Raising a lower bound a few operators at a time: 6 electrons in 5 orbitals of oxirane

Oxirane (C₂H₄O, SMILES C1CO1, with its heavy atoms numbered from the left). Bond lengths in Å: C2–O 1.39; C2–H6 1.08. We keep 6 electrons in 5 localized RHF/6-31G orbitals, and freeze the other 18. Filled in the mean field: 1 = σ(C2–O), 2 = σ(C2–H6), 3 = p(O). Empty: 4 = σ*(C2–O), 5 = σ*(C2–H6).

Let a_p and b_p remove an up and a down electron from orbital p, and E_pq = a_p†a_q + b_p†b_q. Then H = Σ h_pq E_pq + ½ Σ (pq|rs) (E_pq E_rs − δ_qr E_ps) is defined by these rounded integrals, with h_pq = h_qp and (pq|rs) = (qp|rs) = (rs|pq). Any others are set to zero. That can drop small repulsion integrals, apart from their mean field, which we add to h. With that and the rounding, this H is only a model of the active space. Energies are in millihartree.
h11 = −3613, h22 = −2736, h33 = −3034, h44 = −2550, h55 = −1834, h12 = −120, h13 = −26, h14 = 229, h15 = −12, h23 = −78, h24 = −128, h25 = −256, h34 = −3, h35 = 52, h45 = −78
(11|11) = 760, (11|22) = 391, (11|33) = 619, (11|44) = 667, (11|55) = 393, (22|22) = 699, (22|33) = 281, (22|44) = 438, (22|55) = 644, (33|33) = 767, (33|44) = 544, (33|55) = 285, (44|44) = 650, (44|55) = 441, (55|55) = 643
(12|12) = 14, (13|13) = 45, (14|14) = 180, (15|15) = 13, (23|23) = 2, (24|24) = 28, (25|25) = 159, (34|34) = 23, (35|35) = 8, (45|45) = 25
(11|12) = 17, (11|14) = −83, (11|15) = −2, (11|23) = 14, (11|24) = 39, (11|25) = 88, (11|35) = −19, (11|45) = 16, (22|12) = 12, (22|13) = 14, (22|14) = 96, (22|15) = 21, (22|23) = −9, (22|24) = 2, (22|25) = 7, (22|34) = 3, (22|35) = 25, (22|45) = 9, (33|12) = 3, (33|14) = −173, (33|15) = −11, (33|23) = 8, (33|24) = 30, (33|25) = 42, (33|35) = −48, (33|45) = 13, (44|12) = 13, (44|14) = −19, (44|15) = −3, (44|23) = 10, (44|24) = 25, (44|25) = 108, (44|35) = −12, (44|45) = 4, (55|12) = 7, (55|13) = 9, (55|14) = 94, (55|15) = 16, (55|23) = −8, (55|24) = −2, (55|25) = −9, (55|34) = 2, (55|35) = 25, (55|45) = 3
(12|13) = 7, (12|14) = 11, (12|15) = 11, (12|23) = 2, (12|24) = 18, (12|25) = 9, (12|45) = 14, (13|15) = 5, (13|24) = 6, (13|25) = −2, (13|34) = −26, (13|35) = −2, (13|45) = 10, (14|15) = 10, (14|24) = −5, (14|25) = 38, (14|35) = 26, (14|45) = −8, (15|24) = 13, (15|25) = −4, (15|34) = 3, (15|35) = 2, (15|45) = 16, (23|24) = 3, (23|25) = 11, (24|25) = 6, (24|35) = −2, (24|45) = 22, (25|35) = −7, (25|45) = −8

E₀ is the lowest energy of this finite-basis H for 6 electrons with total spin 0. ⟨H⟩ is linear in the moments γ_pq = ⟨E_pq⟩ and Γ(pq|rs) = ⟨E_pq E_rs⟩ − δ_qr γ_ps, the spin-free one- and two-electron reduced density matrices (RDMs). As H is real, we can take the state to be real, with γ_pq = γ_qp and Γ(pq|rs) = Γ(rs|pq) = Γ(qp|sr). Minimizing ⟨H⟩ over all values of the moments that meet a chosen set of necessary conditions is a semidefinite program, and gives a lower bound (the variational 2-RDM method, or bootstrap).

Our operators are the excitations E_pq, the triplet excitations M_pq = √6 b_p†a_q, the singlet pairs S_pq = b_q a_p + b_p a_q, the triplet pairs T_pq = √6 a_q a_p, the hole pairs S† and T†, and c_p = √2 a_p and c†. The square roots only clear fractions. Averaging a state over all directions of its spin leaves γ and Γ unchanged, so we always do so, for trial states too. Then γ and Γ determine the averages of our operators' products. Normal ordering gives
⟨E_pq†E_rs⟩ = δ_pr γ_qs + Γ(qp|rs)
⟨M_pq†M_rs⟩ = 3δ_pr γ_qs − Γ(qp|rs) − 2Γ(qs|rp)
⟨S_pq†S_rs⟩ = Γ(pr|qs) + Γ(ps|qr)
⟨T_pq†T_rs⟩ = Γ(pr|qs) − Γ(ps|qr)
For holes, add 2δ_pq w_rs + 2δ_rs w_pq − δ_ps w_rq − δ_rq w_ps to each Γ(pq|rs), where w = δ − γ.

The N-representability conditions that we impose are:
- Sum rules, two for the number of electrons and one for the total spin: Σ γ_pp = 6, Σ_r Γ(pq|rr) = 5γ_pq and Σ_r Γ(pr|rq) = −γ_pq.
- Box bounds: 0 ≤ γ_pp ≤ 2, 0 ≤ Γ(pp|qq) ≤ 4, and any other γ is within ±1 and Γ within ±2.
- ⟨A†A⟩ ≥ 0 for each single operator A above.
- The square O†O has ⟨O†O⟩ ≥ 0 for every real combination O of the operators in a chosen basis, so that their moment matrix ⟨A†B⟩ is positive semidefinite. It has a block for each type of operator, and the constant 1 counts as type E. Complete blocks give the P (S, T), Q (S†, T†) and G (E, M) conditions.

This H is small enough to diagonalize, so we do that first. To make a trial state, we take the main kets of the exact lowest state, and optimize and round their amplitudes. This trial state, which we don't normalize, gives an upper bound. In its kets, pq creates the singlet pair a_p†b_q† + a_q†b_p†, and pp creates a_p†b_p†.
ψ = 500|11 22 33⟩ − 46|22 33 44⟩ − 45|11 33 55⟩ − 8|14 25 33⟩ − 7|11 22 44⟩ − 6|11 33 44⟩ − 6|14 22 35⟩ − 5|15 24 33⟩ − 4|11 23 55⟩ + 4|33 44 55⟩ − 3|12 33 44⟩ − 3|12 33 55⟩ + 3|14 22 33⟩ + 2|11 22 35⟩ − 2|11 33 45⟩ − 2|22 33 45⟩ − 2|22 33 55⟩ + |22 35 44⟩
Its energy is U ≈ −11532.901, and its correlation energy, counted from its first ket, is 35. The orbitals hold 1.98, 1.98, 2.00, 0.02 and 0.02 electrons. By the gap we mean U minus the lower bound, and by a gain or loss a rise or fall of the lower bound. We also solve with complete blocks beforehand, and use that bound and E₀ to judge our progress and decide when to stop.

We start with the operators that act only within orbitals {1, 4}, {2, 5} or {3}:
Complete blocks: c, c†
Block E: 1, E11, E14, E22, E25, E33, E41, E44, E52, E55
Block M: M11, M14, M22, M25, M33, M41, M44, M52, M55
Block S: S11, S14, S22, S25, S33, S44, S55
Block S†: S11†, S14†, S22†, S25†, S33†, S44†, S55†
Block T: T14, T25
Block T†: T14†, T25†
The bound is then −14105.

At each step we look for single operators or small groups that would rule out the current minimizer, and shortlist them, mainly by cheap estimates that use ψ. We try each candidate by solving again, and keep the one that raises the bound most per operator. Those that we show or work through are picked afterwards: the winner, and a sample that favours large gains and violations. Choices are made before rounding, and ties or very near ties are broken arbitrarily. Gains, losses and computed bounds follow from the rounded gaps, so a very small gain or loss shows as zero. Moments, matrix entries, weights and other diagnostics are each rounded from unrounded values, so they can disagree in the last digits, or show as zero when small. Numbers are computed in floating point unless they are called proved. Proved bounds are rounded outwards, and the windows between them come from the printed numbers, as do percentages. By the minimizer we mean the optimal moments, taken near their analytic centre if they aren't unique.

The dual solution is a certificate: it writes ⟨H⟩ as the bound plus nonnegative terms, such as weighted squares. A term's slack is its value in ψ, so the slacks add up to the gap and show where the bound, or ψ, falls short. In a tight certificate, an operator's square can therefore have a large weight only if the operator nearly annihilates ψ. A certificate's split into squares isn't unique, so squares that we quote in different places can come from different splits.

Step 1. The gap is 2572. We try 50 candidates, and show 11.
(a) The minimizer has Γ(22|35) = −2 (0.01 in ψ; coefficient 50 in ⟨H⟩, counting every term with this moment) and Γ(33|35) = 2 (0.01 in ψ; coefficient −96 in ⟨H⟩). For A = E35, B = E22 and C = E33,
⟨A†A⟩ = γ55 + Γ(35|53) = 0
⟨A†B⟩ = Γ(22|35) = −2, ⟨B†B⟩ = γ22 + Γ(22|22) = 3.95
⟨A†C⟩ = γ35 + Γ(33|35) = 2.06, ⟨B†C⟩ = Γ(22|33) = 3.95, ⟨C†C⟩ = γ33 + Γ(33|33) = 4.00
So O = A + 0.7B − 0.7C has ⟨O†O⟩ = −5.7, against 0.02 in ψ.
Adding E35 would constrain Γ(33|35), Γ(22|35), Γ(35|55), Γ(14|53) and 4 more, whose box-bound terms have slack 163 + 149 + 128 + 104 + 177 = 721. It gains 728.
(b) The minimizer has Γ(25|53) = 2 (0.00 in ψ; coefficient −14 in ⟨H⟩), Γ(23|55) = 2 (0.00 in ψ; coefficient −16 in ⟨H⟩), Γ(22|55) = 0.00, Γ(25|52) = 0.00, Γ(33|55) = 0.05 and Γ(35|53) = −0.02. For O = S25 − S35,
⟨O†O⟩ = [Γ(22|55) + Γ(25|52)] + [Γ(33|55) + Γ(35|53)] − 2[Γ(23|55) + Γ(25|53)] = 0.00 + 0.03 − 8.00 = −7.97, against 0.02 in ψ.
Adding S35 would constrain Γ(33|35), Γ(35|55), Γ(23|55), Γ(23|25) and 4 more, whose box-bound terms have slack 163 + 128 + 72 + 44 + 92 = 499. It gains 421.
Gains from other candidates: E15, E24 and E35 → 1444; E53 → 618; E54 → 231; M13, M35 and M53 → 636; M15 → 313; M35 → 532; M45 → 327; S15† → 254; S35† → 428.
We keep E35, which moves an electron from σ*(C2–H6) to p(O). Since E35 puts an electron into the nearly full p(O), it nearly annihilates ψ, and its square averages to only 0.0013 there. The new certificate has E35 in the square of E35 + 0.27 E22 + 0.09 E14 − 0.76 + …, with weight 287, and its cross terms with E35 supply all of the coefficient 52 of Γ(14|53) in ⟨H⟩.

Step 2. The gap is 1844. We try 50 candidates.
Terms with most slack, taking at most one from each block: 54(2 − Γ(24|55)) has 109; 46(2 − Γ(22|24)) has 92.
The off-diagonal moments that lower the minimizer's energy most, relative to ψ, are Γ(11|24) = −2 (0.00 in ψ; coefficient 78 in ⟨H⟩), Γ(24|33) = −2 (0.00 in ψ; coefficient 60 in ⟨H⟩), Γ(15|22) = −2 (0.00 in ψ; coefficient 42 in ⟨H⟩) and Γ(11|12) = −2 (0.00 in ψ; coefficient 34 in ⟨H⟩).
As a check, we then solve for each operator not yet in block E, with these gains: E12 → 274; E13 → 123; E15 → 329; E21 → 259; E23 → 228; E24 → 366; E31 → 121; E32 → 230; E34 → 19; E42 → 339; E43 → 19; E45 → 236; E51 → 294; E53 → 3; E54 → 229.
And for each not yet in block M: M12 → 352; M13 → 55; M15 → 313; M21 → 341; M23 → 262; M24 → 277; M31 → 55; M32 → 264; M34 → 27; M35 → 160; M42 → 256; M43 → 26; M45 → 327; M51 → 251; M53 → 56; M54 → 291.
And for each not yet in block S: S12 → 231; S13 → 15; S15 → 250; S23 → 74; S24 → 188; S34 → 17; S35 → 149; S45 → 246.
The best of these is also the best of our candidates. We keep E24, which moves an electron from σ*(C2–O) to σ(C2–H6). Since E24 puts an electron into the nearly full σ(C2–H6), it nearly annihilates ψ, and its square averages to only 0.0005 there. The new certificate has E24 in the square of E24 − 0.38 E55 + 0.11 E11 + 0.58 + …, with weight 84, and its cross terms with E24 supply 18 of the coefficient 78 of Γ(11|24) in ⟨H⟩.

Step 3. The gap is 1478. We try 50 candidates, and show 14.
(a) The minimizer has Γ(15|52) = 2 (0.00 in ψ; coefficient −8 in ⟨H⟩), Γ(12|55) = 2 (0.00 in ψ; coefficient 14 in ⟨H⟩), Γ(11|55) = 0.02, Γ(15|51) = −0.01, Γ(22|55) = 0.01 and Γ(25|52) = 0.00. For O = S15 − S25,
⟨O†O⟩ = [Γ(11|55) + Γ(15|51)] + [Γ(22|55) + Γ(25|52)] − 2[Γ(12|55) + Γ(15|52)] = 0.01 + 0.01 − 8.00 = −7.98, against 0.02 in ψ.
Adding S15 would constrain Γ(15|55), Γ(14|51), Γ(12|52), Γ(14|54) and 4 more, whose box-bound terms have slack 72 + 60 + 36 + 32 + 72 = 272. It gains 257.
(b) The minimizer has Γ(11|45) = −2 (0.00 in ψ; coefficient 32 in ⟨H⟩), Γ(14|51) = −2 (0.00 in ψ; coefficient 20 in ⟨H⟩), γ44 = 0.03, γ45 = 0.02, γ55 = 0.03, Γ(11|44) = 0.01 and Γ(14|41) = −0.01. For O = M14 − M15,
⟨O†O⟩ = [3γ44 − 2Γ(11|44) − Γ(14|41)] + [3γ55 − 2Γ(11|55) − Γ(15|51)] − 2[3γ45 − 2Γ(11|45) − Γ(14|51)] = 0.08 + 0.06 − 12.12 = −11.98, against 0.1 in ψ.
Adding M15 would constrain Γ(15|22), Γ(15|55), Γ(14|51), Γ(15|33) and 8 more, whose box-bound terms have slack 84 + 72 + 60 + 44 + 200 = 460. It gains 309.
(c) The minimizer has Γ(15|44) = 2 (0.00 in ψ; coefficient −6 in ⟨H⟩), Γ(15|55) = −2 (0.00 in ψ; coefficient 32 in ⟨H⟩), Γ(44|44) = 0.03, Γ(44|55) = 0.05 and Γ(55|55) = 0.02. For O = E15 − 0.7 E44 + 0.7 E55,
⟨O†O⟩ = [γ55 + Γ(15|51)] + 0.49[γ44 + Γ(44|44)] + 0.49[γ55 + Γ(55|55)] − 1.4Γ(15|44) + 1.4Γ(15|55) − 0.98Γ(44|55) = 0.02 + 0.03 + 0.02 − 2.80 − 2.80 − 0.05 = −5.58, against 0.03 in ψ.
Adding E15 would constrain Γ(15|22), Γ(15|55), Γ(14|51), Γ(15|33) and 5 more, whose box-bound terms have slack 84 + 72 + 60 + 44 + 92 = 352. It gains 350.
Gains from other candidates: E32 → 243; E51 → 296; M12 → 307; M21 → 299; M32 → 265; M51 → 250; M54 → 231; S12† → 191; S15† → 262; S24† → 81; T12† → 48.
We keep E15, which moves an electron from σ*(C2–H6) to σ(C2–O).

Step 4. The gap is 1128. We try 51 candidates, and show 8.
Terms with most slack: 34(2 − Γ(22|23)) has 68; 32(2 − Γ(23|55)) has 64; 28(2 + Γ(13|22)) has 56.
(a) The minimizer has Γ(12|44) = −2 (0.00 in ψ; coefficient 26 in ⟨H⟩) and Γ(12|25) = −2 (0.00 in ψ; coefficient 18 in ⟨H⟩). For A = E21, B = E25 and C = E44,
⟨A†A⟩ = γ11 + Γ(12|21) = 0.01
⟨A†B⟩ = γ15 + Γ(12|25) = −2.09, ⟨B†B⟩ = γ55 + Γ(25|52) = 0.03
⟨A†C⟩ = Γ(12|44) = −2, ⟨B†C⟩ = Γ(25|44) = 0.00, ⟨C†C⟩ = γ44 + Γ(44|44) = 0.06
So O = A + 0.7B + 0.7C has ⟨O†O⟩ = −5.7, against 0.05 in ψ.
Adding E21 would constrain Γ(12|25), Γ(12|14), Γ(12|41), Γ(12|52) and 4 more, whose box-bound terms have slack 44 + 44 + 44 + 36 + 80 = 248. It gains 246.
(b) The minimizer has Γ(45|55) = 2 (0.00 in ψ; coefficient 6 in ⟨H⟩), γ55 = 0.03, Γ(44|55) = 0.06, Γ(45|54) = −0.03 and Γ(55|55) = 0.03. For O = M45 + M55,
⟨O†O⟩ = [3γ55 − 2Γ(44|55) − Γ(45|54)] + [3γ55 − 3Γ(55|55)] − 6Γ(45|55) = 0.00 + 0.00 − 12.00 = −12.00, against 0.1 in ψ.
Adding M45 would constrain Γ(34|53), Γ(14|54), Γ(25|54), Γ(25|45) and 4 more, whose box-bound terms have slack 36 + 32 + 32 + 32 + 56 = 188. It gains 181.
(c) The minimizer has Γ(22|23) = 2 (0.00 in ψ; coefficient −18 in ⟨H⟩), γ22 = 1.97, Γ(22|22) = 1.97, Γ(22|33) = 3.93 and Γ(23|32) = −1.97. For O = M22 + M32,
⟨O†O⟩ = [3γ22 − 3Γ(22|22)] + [3γ22 − 2Γ(22|33) − Γ(23|32)] − 6Γ(22|23) = 0.00 + 0.02 − 12.00 = −11.98, against less than 0.1 in ψ.
Adding M32 would constrain Γ(22|23), Γ(23|55), Γ(23|25), Γ(12|31) and 4 more, whose box-bound terms have slack 68 + 64 + 44 + 28 + 80 = 284. It gains 264.
Gains from other candidates: E23 → 239; M12 → 228; M24 → 117; S12† → 131; T15† → 48.
We keep M32, which moves an electron from σ(C2–H6) to p(O) and flips its spin. The new certificate has M32 in the square of M32 + 0.24 M55 − 0.08 M52 − 0.05 M25 + …, with weight 73, and its cross terms with M32 supply all of the coefficient 22 of Γ(23|25) in ⟨H⟩.

Step 5. The gap is 864. We try 51 candidates, and show 8.
(a) The minimizer has Γ(12|44) = −2 (0.00 in ψ; coefficient 26 in ⟨H⟩), Γ(12|41) = −2 (0.00 in ψ; coefficient 22 in ⟨H⟩), γ22 = 1.97, γ24 = −0.12, γ44 = 0.04, Γ(12|21) = −1.97, Γ(14|41) = −0.01, Γ(14|44) = 0.00 and Γ(44|44) = 0.03. For O = E12 + 0.7 E14 + 0.7 E44,
⟨O†O⟩ = [γ22 + Γ(12|21)] + 0.49[γ44 + Γ(14|41)] + 0.49[γ44 + Γ(44|44)] + 1.4[γ24 + Γ(12|41)] + 1.4Γ(12|44) + 0.98Γ(14|44) = 0.00 + 0.01 + 0.03 − 2.97 − 2.80 + 0.00 = −5.73, against 0.05 in ψ.
Adding E12 would constrain Γ(12|25), Γ(12|14), Γ(12|41), Γ(12|52) and 4 more, whose box-bound terms have slack 44 + 44 + 44 + 36 + 80 = 248. It gains 245.
(b) The minimizer has Γ(13|45) = −2 (0.00 in ψ; coefficient 20 in ⟨H⟩), Γ(15|43) = −2 (0.00 in ψ; coefficient 6 in ⟨H⟩), Γ(11|44) = 0.01, Γ(33|55) = 0.07 and Γ(35|53) = −0.01. For O = S14 + S35,
⟨O†O⟩ = [Γ(11|44) + Γ(14|41)] + [Γ(33|55) + Γ(35|53)] + 2[Γ(13|45) + Γ(15|43)] = 0.00 + 0.06 − 8.00 = −7.94, against 0.02 in ψ.
Adding S35 would constrain Γ(13|45), Γ(13|15) and Γ(15|43), whose box-bound terms have slack 40 + 20 + 12 = 72. It gains 42.
(c) The minimizer has Γ(14|54) = 2 (0.00 in ψ; coefficient −16 in ⟨H⟩), Γ(11|55) = 0.03 and Γ(15|51) = −0.01. For O = S15 − S44,
⟨O†O⟩ = [Γ(11|55) + Γ(15|51)] + 2Γ(44|44) − 4Γ(14|54) = 0.02 + 0.06 − 8.00 = −7.92, against 0.05 in ψ.
Adding S15 would constrain Γ(12|52), Γ(14|54), Γ(12|55), Γ(11|45) and Γ(13|53), whose box-bound terms have slack 36 + 32 + 20 + 12 + 8 = 108. It gains 121.
Gains from other candidates: E21 → 246; M12 → 275; M21 → 233; S12 → 97; S12†, S23† and S24† → 344.
We keep M12, which moves an electron from σ(C2–H6) to σ(C2–O) and flips its spin.

Step 6. The gap is 589. We try 51 candidates, and show 9.
Slack in each block or other part of the certificate, leaving out any that rounds to zero: box bounds 539, E 16, M 25, S 1, S† 2, c 2, c† 4.
Terms with most slack: 20(2 + Γ(13|45)) has 40; 20(2 + Γ(13|54)) has 40; 18(2 + Γ(34|53)) has 36.
(a) The minimizer has Γ(25|54) = 2 (0.00 in ψ; coefficient −16 in ⟨H⟩), Γ(45|55) = 2 (0.00 in ψ; coefficient 6 in ⟨H⟩), γ55 = 0.05, Γ(25|52) = −0.02, Γ(25|55) = 0.00, Γ(45|54) = −0.03 and Γ(55|55) = 0.03. For O = E45 − 0.7 E25 − 0.7 E55,
⟨O†O⟩ = [γ55 + Γ(45|54)] + 0.49[γ55 + Γ(25|52)] + 0.49[γ55 + Γ(55|55)] − 1.4Γ(25|54) − 1.4Γ(45|55) + 0.98Γ(25|55) = 0.02 + 0.01 + 0.04 − 2.80 − 2.80 + 0.00 = −5.53, against 0.04 in ψ.
Adding E45 would constrain Γ(14|54), Γ(25|54), Γ(25|45), Γ(14|45) and 3 more, whose box-bound terms have slack 32 + 32 + 32 + 24 + 32 = 152. It gains 188.
(b) The minimizer has Γ(13|45) = −2 (0.00 in ψ; coefficient 20 in ⟨H⟩) and Γ(15|43) = −2 (0.00 in ψ; coefficient 6 in ⟨H⟩). For A = S14† and B = S35†,
⟨A†A⟩ = 2 − γ11 − γ44 + Γ(11|44) + Γ(14|41) = 0.01
⟨A†B⟩ = Γ(13|45) + Γ(15|43) = −4, ⟨B†B⟩ = 2 − γ33 − γ55 + Γ(33|55) + Γ(35|53) = 0.04
So O = A + B has ⟨O†O⟩ = −8.0, against less than 0.01 in ψ.
Adding S35† would constrain Γ(13|45), Γ(13|15) and Γ(15|43), whose box-bound terms have slack 40 + 20 + 12 = 72. It gains 47.
Gains from other candidates: E54 → 185; M34 → 76; M45 → 170; M54 → 178; S24 → 48; S15† → 75; T34† → 28.
We keep E45, which moves an electron from σ*(C2–H6) to σ*(C2–O).

Step 7. The gap is 401. We try 48 candidates, and show 12.
Slack by part: box bounds 352, E 18, M 24, S 1, S† 1, c 1, c† 4.
Terms with most slack: 20(2 + Γ(13|45)) has 40; 20(2 + Γ(13|54)) has 40; 14(2 + Γ(12|13)) has 28.
(a) The minimizer has Γ(13|15) = −2 (0.00 in ψ; coefficient 10 in ⟨H⟩), Γ(13|45) = −2 (0.00 in ψ; coefficient 20 in ⟨H⟩), γ11 = 1.95, γ55 = 0.06, Γ(13|31) = −1.94, Γ(15|51) = −0.03, Γ(15|54) = 0.00 and Γ(45|54) = −0.02. For O = E31 + 0.7 E15 + 0.7 E45,
⟨O†O⟩ = [γ11 + Γ(13|31)] + 0.49[γ55 + Γ(15|51)] + 0.49[γ55 + Γ(45|54)] + 1.4Γ(13|15) + 1.4Γ(13|45) + 0.98Γ(15|54) = 0.01 + 0.01 + 0.02 − 2.80 − 2.80 + 0.00 = −5.56, against 0.01 in ψ.
Adding E31 would constrain Γ(13|45), Γ(13|55), Γ(13|15), Γ(13|44) and 2 more, whose box-bound terms have slack 40 + 23 + 20 + 13 + 16 = 112. It gains 148.
(b) The minimizer has Γ(23|24) = −2 (0.00 in ψ; coefficient 6 in ⟨H⟩), γ22 = 1.96, γ44 = 0.06, Γ(22|33) = 3.88, Γ(22|44) = 0.10, Γ(23|32) = −1.94 and Γ(24|42) = −0.05. For O = M24 − M32,
⟨O†O⟩ = [3γ44 − 2Γ(22|44) − Γ(24|42)] + [3γ22 − 2Γ(22|33) − Γ(23|32)] + 6Γ(23|24) = 0.03 + 0.06 − 12.00 = −11.91, against less than 0.1 in ψ.
Adding M24 would constrain Γ(23|24), whose box-bound term has slack 12. It gains 19.
(c) The minimizer has Γ(23|42) = −2 (0.00 in ψ; coefficient 6 in ⟨H⟩), Γ(22|34) = −2 (0.00 in ψ; coefficient 6 in ⟨H⟩), Γ(22|22) = 1.96, Γ(33|44) = 0.09 and Γ(34|43) = −0.03. For O = M22 − M34,
⟨O†O⟩ = [3γ22 − 3Γ(22|22)] + [3γ44 − 2Γ(33|44) − Γ(34|43)] + 2[Γ(22|34) + 2Γ(23|42)] = 0.00 + 0.03 − 12.00 = −11.97, against less than 0.1 in ψ.
Adding M34 would constrain Γ(13|42), Γ(13|44), Γ(14|43), Γ(22|34) and 3 more, whose box-bound terms have slack 24 + 13 + 13 + 12 + 28 = 90. It gains 49.
Gains from other candidates: E13 → 146; E42 → 10; E51 → 9; M23 → 15; M35 → 83; S35 → 42; S13† → 27; S35† → 46; T34† → 27.
We keep E31, which moves an electron from σ(C2–O) to p(O).

Step 8. The gap is 252.8. We try 50 candidates, and show 11.
Slack by part: box bounds 214, E 18, M 14, S 1, S† 2, c 1, c† 3.
(a) The minimizer has Γ(13|42) = −2 (0.00 in ψ; coefficient 12 in ⟨H⟩), γ33 = 1.97, γ44 = 0.04, Γ(13|31) = −1.93 and Γ(24|42) = −0.04. For O = E13 + E24,
⟨O†O⟩ = [γ33 + Γ(13|31)] + [γ44 + Γ(24|42)] + 2Γ(13|42) = 0.04 + 0.00 − 4.00 = −3.96, against 0.02 in ψ.
Adding E13 would constrain Γ(13|54), Γ(13|42) and Γ(13|53), whose box-bound terms have slack 40 + 24 + 8 = 72. It gains 82.5.
(b) The minimizer has Γ(15|43) = −2 (0.00 in ψ; coefficient 6 in ⟨H⟩). For A = T14† and B = T35†,
⟨A†A⟩ = 6 − 3γ11 − 3γ44 + Γ(11|44) − Γ(14|41) = 0
⟨A†B⟩ = Γ(13|45) − Γ(15|43) = 1.98, ⟨B†B⟩ = 6 − 3γ33 − 3γ55 + Γ(33|55) − Γ(35|53) = 0.00
So O = A − B has ⟨O†O⟩ = −4.0, against less than 0.01 in ψ.
Adding T35† would constrain Γ(15|43), whose box-bound term has slack 12. It gains 12.3.
(c) The minimizer has Γ(34|45) = 2 (0.00 in ψ; coefficient 0 in ⟨H⟩), γ55 = 0.06, Γ(33|55) = 0.09, Γ(35|44) = 0.00, Γ(35|53) = −0.01 and Γ(44|44) = 0.04. For O = M35 + M44,
⟨O†O⟩ = [3γ55 − 2Γ(33|55) − Γ(35|53)] + [3γ44 − 3Γ(44|44)] − 2[2Γ(34|45) + Γ(35|44)] = 0.01 + 0.00 − 8.00 = −7.99, against less than 0.01 in ψ.
Adding M35 would constrain Γ(13|54), Γ(34|45) and Γ(15|34), whose box-bound terms have slack 40 + 20 + 12 = 72. It gains 79.7.
Gains from other candidates: E23 → 28.2; E43 → 60.3; M34 → 48.1; S15 → 11.7; S13† → 21.3; S34† → 29.5; T35 → 11.7; T23† → 6.8.
We keep E13, which moves an electron from p(O) to σ(C2–O).

Step 9. The gap is 170.3. We try 51 candidates, and show 13.
Slack by part: box bounds 122, E 22, M 19, S 1, S† 2, c 1, c† 3.
Terms with most slack: 14(2 + Γ(12|13)) has 28; 8.6(2 + Γ(23|42)) has 17.
(a) The minimizer has Γ(22|34) = −2 (0.00 in ψ; coefficient 6 in ⟨H⟩), Γ(11|34) = 2 (0.00 in ψ; coefficient 0 in ⟨H⟩), γ11 = 1.96, γ22 = 1.96, γ33 = 1.96, Γ(11|11) = 1.95, Γ(11|22) = 3.86, Γ(22|22) = 1.96 and Γ(34|43) = −0.04. For O = E11 − E22 − E43,
⟨O†O⟩ = [γ11 + Γ(11|11)] + [γ22 + Γ(22|22)] + [γ33 + Γ(34|43)] − 2Γ(11|22) − 2Γ(11|34) + 2Γ(22|34) = 3.91 + 3.92 + 1.92 − 7.72 − 4.00 − 4.00 = −5.97, against 2.0 in ψ.
Adding E43 would constrain Γ(15|34), Γ(22|34), Γ(11|34) and Γ(34|55), whose box-bound terms have slack 12 + 7 + 5 + 3 = 27. It gains 54.7.
(b) The minimizer has Γ(12|13) = −2 (0.00 in ψ; coefficient 14 in ⟨H⟩), Γ(22|33) = 3.85 and Γ(23|32) = −1.93. For O = S11† + S23†,
⟨O†O⟩ = [4 − 4γ11 + 2Γ(11|11)] + [2 − γ22 − γ33 + Γ(22|33) + Γ(23|32)] + 4Γ(12|13) = 0.06 + 0.00 − 8.00 = −7.94, against 0.03 in ψ.
Adding S23† would constrain Γ(12|13), whose box-bound term has slack 28. It gains 45.8.
Gains from other candidates: E12 → 45.0; E51 → 10.8; E53 → 18.2; M15 → 8.6; M23 → 25.6; M23 and M24 → 61.9; M31 → 37.2; M34 → 36.0; M53 → 28.5; S13 → 19.1; T35† → 12.0.
We keep E43, which moves an electron from p(O) to σ*(C2–O).

Step 10. The gap is 115.6. We try 50 candidates, and show 10.
Slack by part: box bounds 78, E 20, M 11, S 1, S† 2, c 1, c† 3.
(a) The minimizer has Γ(12|13) = −2 (0.00 in ψ; coefficient 14 in ⟨H⟩), γ11 = 1.96, γ22 = 1.96, γ33 = 1.98, Γ(11|11) = 1.95, Γ(22|33) = 3.89 and Γ(23|32) = −1.94. For O = S11† + S23†,
⟨O†O⟩ = [4 − 4γ11 + 2Γ(11|11)] + [2 − γ22 − γ33 + Γ(22|33) + Γ(23|32)] + 4Γ(12|13) = 0.06 + 0.01 − 8.00 = −7.93, against 0.03 in ψ.
Adding S23† would constrain Γ(12|13), whose box-bound term has slack 28. It gains 32.2.
(b) The minimizer has Γ(23|24) = −2 (0.00 in ψ; coefficient 6 in ⟨H⟩), γ44 = 0.05, Γ(22|44) = 0.07 and Γ(24|42) = −0.04. For O = M24 − M32,
⟨O†O⟩ = [3γ44 − 2Γ(22|44) − Γ(24|42)] + [3γ22 − 2Γ(22|33) − Γ(23|32)] + 6Γ(23|24) = 0.05 + 0.04 − 12.00 = −11.91, against less than 0.1 in ψ.
Adding M24 would constrain Γ(23|24), whose box-bound term has slack 12. It gains 18.6.
(c) The minimizer has Γ(12|21) = −1.92 and Γ(13|31) = −1.94. For O = E12 + E31,
⟨O†O⟩ = [γ22 + Γ(12|21)] + [γ11 + Γ(13|31)] + 2Γ(12|13) = 0.04 + 0.02 − 4.00 = −3.94, against 0.02 in ψ.
Adding E12 would constrain Γ(12|13), whose box-bound term has slack 28. It gains 45.0.
Gains from other candidates: E21 → 43.5; M21 → 21.2; M31 → 30.6; S24 → 3.7; S24† → 7.0; T35 → 11.8; T45 → 4.3.
We keep E12, which moves an electron from σ(C2–H6) to σ(C2–O).

Step 11. The gap is 70.6. We try 46 candidates, and show 8.
Slack by part: box bounds 48, E 17, M 3, S 1, S† 1, c 1.
(a) The minimizer has Γ(15|43) = −2 (0.00 in ψ; coefficient 6 in ⟨H⟩). For A = T14† and B = T35†,
⟨A†A⟩ = 6 − 3γ11 − 3γ44 + Γ(11|44) − Γ(14|41) = 0
⟨A†B⟩ = Γ(13|45) − Γ(15|43) = 2.00, ⟨B†B⟩ = 6 − 3γ33 − 3γ55 + Γ(33|55) − Γ(35|53) = 0
So O = A − B has ⟨O†O⟩ = −4.0, against less than 0.01 in ψ.
Adding T35† would constrain Γ(15|43), whose box-bound term has slack 12. It gains 12.0.
(b) The minimizer has Γ(15|35) = −2 (0.00 in ψ; coefficient 4 in ⟨H⟩), γ33 = 1.98, γ55 = 0.04, Γ(15|51) = −0.04 and Γ(35|53) = 0.00. For O = E15 + 0.6 E53,
⟨O†O⟩ = [γ55 + Γ(15|51)] + 0.36[γ33 + Γ(35|53)] + 1.2Γ(15|35) = 0.00 + 0.71 − 2.40 = −1.69, against 0.71 in ψ.
Adding E53 would constrain Γ(15|35) and Γ(24|35), whose box-bound terms have slack 8 + 8 = 16. It gains 20.9.
Gains from other candidates: M21 → 10.1; M24 → 12.8; S24 → 2.5; S13† → 17.1; S23† → 4.9; T23† → 3.7.
We keep E53, which moves an electron from p(O) to σ*(C2–H6).

In tables, O combines the new operators, and perhaps some already in the basis, so that its square has a negative average at the minimizer.

Step 12. The gap is 49.7. We try 45 candidates, and show 6.
Off the diagonal, the energy is lowered most by Γ(23|24) = −2 (0.00 in ψ; coefficient 6 in ⟨H⟩), Γ(15|43) = −2 (0.00 in ψ; coefficient 6 in ⟨H⟩) and Γ(12|32) = −2 (0.00 in ψ; coefficient 4 in ⟨H⟩).
add | O | ⟨O†O⟩ | in ψ | gain
E21 | E35 + 0.9 E21 | −0.18 | 0.016 | 3.5
E34 | E15 + E34 | −4.0 | <0.01 | 15.4
M21 | M21 − M32 | −12 | 0.1 | 10.4
M24 | M24 − M32 | −12 | <0.1 | 13.3
S35† | S14† + S35† | −4.0 | <0.01 | 12.6
T35† | T14† − T35† | −4.0 | <0.01 | 12.0
We keep E34, which moves an electron from σ*(C2–O) to p(O). To see why E34 and E43 go together, note that E34|11 22 44⟩ = E43|11 22 33⟩. These kets have amplitudes −7 and 500 in ψ, so they cancel in E34 + 0.014 E43. Its square averages to 0.00029 in ψ, against 0.00068 for E34 alone. The new certificate has E34 in the square of E34 − 0.62 E31 + 0.04 E15 − 0.17 + …, with weight 79, and its cross terms with E34 supply all of the coefficient 6 of Γ(15|43) in ⟨H⟩.

Steps 13 to 25, showing only what we keep:
step | gap | add | O | ⟨O†O⟩ | in ψ | gain
13 | 34.3 | E32 | E24 + E32 | −4.0 | <0.01 | 14.8
14 | 19.51 | E21 | E21 + E32 | −4.0 | 0.02 | 11.43
15 | 8.08 | E54 | E54 − 0.9 E25 | −0.11 | 0.033 | 2.73
16 | 5.35 | S45 | S45 + 0.9 S55 + 0.1 S22 | −0.092 | 0.0025 | 1.13
17 | 4.22 | E42 | E14 + 0.1 E41 − 0.05 E42 + 0.04 E53 + 0.03 E52 | −0.0039 | 0.0049 | 0.57
18 | 3.65 | E51 | E25 − 0.9 E34 − 0.4 E14 + 0.1 E52 − 0.07 E51 | −0.0056 | 0.013 | 0.65
19 | 3.00 | M35 | M35 + 0.9 M14 − 0.1 M41 | −0.035 | 0.0021 | 0.48
20 | 2.518 | S23 | S55 + 0.1 S22 − 0.03 S23 | −0.0014 | 0.0012 | 0.095
21 | 2.423 | T35† | T14† + 0.9 T35† | −0.0053 | 0.0019 | 0.063
22 | 2.360 | S23† | S11† + S23† + 0.1 S44† | −0.0081 | 0.00050 | 0.064
23 | 2.296 | M23 | M22 − 0.7 M32 − 0.2 M23 | −0.0024 | 0.0025 | 0.098
24 | 2.198 | M51 | M14 − M25 − 0.08 M41 + 0.08 M52 − 0.02 M51 | −0.0030 | 0.0017 | 0.078
25 | 2.120 | S12 | S55 − 0.6 S45 + 0.1 S22 − 0.04 S12 − 0.02 S23 | −0.0020 | 0.0011 | 0.061

Step 26. The gap is 2.059. We try 33 candidates, and show 6.
Off the diagonal, the energy is lowered most by Γ(11|24) = −0.019 (0.000 in ψ; coefficient 78 in ⟨H⟩), Γ(11|25) = −0.007 (0.000 in ψ; coefficient 176 in ⟨H⟩), Γ(24|33) = −0.020 (0.000 in ψ; coefficient 60 in ⟨H⟩) and Γ(14|35) = −0.063 (−0.047 in ψ; coefficient 52 in ⟨H⟩).
Gains from some candidates: M34 → 0.018; M42 → 0.034; M53 → 0.021; S24† → 0.025; S45† → 0.026; T24† → 0.028.
A larger group can help where its members can't. So when progress is slow, we may also add many of a block's operators at once, and repeatedly drop those that the certificate needs least. Of the groups along the way that are small enough for one step (never over 14) and keep over 15% of the gain that the pruning starts with, we take the one that gains most per operator. Blocks that are hardly violated or lack fewer than four operators are left out. A dash means that the operators added gain too little to be worth pruning, or that pruning left no such group.
block | lowest eigenvalue if complete | missing operators | gain from all | group left by pruning | its gain | per operator
M | −0.020 | 11 | 0.281 | M21, M31, M34, M42, M43, M53 | 0.178 | 0.030
S | −0.0020 | 5 | 0.068 | – | – | –
S† | −0.015 | 7 | 0.250 | S12†, S13†, S24†, S34†, S35†, S45† | 0.230 | 0.038
T | −0.00022 | 8 | 0.000 | – | – | –
T† | −0.012 | 7 | 0.480 | T12†, T13†, T15†, T24†, T34†, T45† | 0.436 | 0.073
We keep T12†, T13†, T15†, T24†, T34† and T45†.

With 31 operators added, the bound is −11534.524 and the gap is 1.623. We stop here, because little is left to gain in this way.

If a square averages to −v at the minimizer, forcing it up to zero should raise the bound by about kv²/2, where k is its stiffness. A new operator often gains more than that, since it allows other squares too. One extra solve gives the stiffness of every square: 1/k = gᵀ(∇²Φ)⁻¹g, where g is the gradient of that average with respect to the independent moments, and Φ = −μ Σ log det is the interior-point solver's barrier, summed over the blocks and scalar inequalities, at the central path's point with μ = gap/200. These estimates can be a poor guide, so we leave them out at steps where box bounds account for much of the gap, and out of a step's table, or its set of worked examples, if that has an estimate far above the gap.

To judge what completing one block would gain, we can add up kv²/2 over the negative eigenvectors that it would have at the last minimizer:
block | lowest eigenvalue | Σ kv²/2 | gain
E | −0.00084 | <0.001 | 0.014
M | −0.010 | 0.049 | 0.230
S | −0.0024 | 0.032 | 0.061
S† | −0.0078 | 0.035 | 0.227
T | 0.0018 | 0 | 0.000
T† | −0.0029 | 0.038 | 0.044
Completing every block, which gives all of P, Q and G, would leave a gap of 1.275. Adding the T1 and T2 conditions as well, ⟨O†O + OO†⟩ ≥ 0 for every cubic O, would leave 0.176.

To see which of the first 18 choices still matter, we take each out of the final basis in turn:
operators | gain when added | loss if removed now
E35 | 728 | 2.47
E24 | 366 | 18.58
E15 | 350 | 3.11
M32 | 264 | 0.078
M12 | 275 | 0.061
E45 | 188 | 1.244
E31 | 148 | 2.04
E13 | 82.5 | 0.226
E43 | 54.7 | 0.045
E12 | 45.0 | 0.673
E53 | 20.9 | 1.40
E34 | 15.4 | 0.960
E32 | 14.8 | 12.16
E21 | 11.43 | 1.104
E54 | 2.73 | 1.293
S45 | 1.13 | 0.220
E42 | 0.57 | 0.356
E51 | 0.65 | 0.149

The sum-of-squares certificate for the conditions that we chose, rounded to rational numbers and verified in exact arithmetic, proves E₀ ≥ −11534.525. These are some of its main squares:
weight | operator | slack
496 | E14 + 0.4 E22 + 0.4 E55 − 0.87 + … | 0.16
389 | E25 − 0.18 E55 − 0.16 E22 + 0.16 + … | 0.09
140 | S22† − 0.27 S23† + 0.13 S25† + 0.1 S11† + … | 0.07
105 | M14 − 0.45 M44 − 0.32 M11 + 0.29 M35 + … | 0.09
94 | E55 + 0.98 E22 − 0.48 E21 − 1.09 + … | 0.46
25 | M25 − 0.29 M44 + 0.27 M55 + 0.25 M32 + … | 0.04
The sum E22 + E55 counts the electrons in σ(C2–H6) and σ*(C2–H6) together, and that number fluctuates much less than its parts: its variance is 0.0016 in ψ, against 0.033 for E22 alone.

With the trial state, we have proved −11534.525 ≤ E₀ ≤ −11532.901, a window of 1.624, or 4.6% of ψ's correlation energy. Our earlier diagonalization gave E₀ ≈ −11533.077, so the lower bound is off by 1.448 and the upper by 0.176.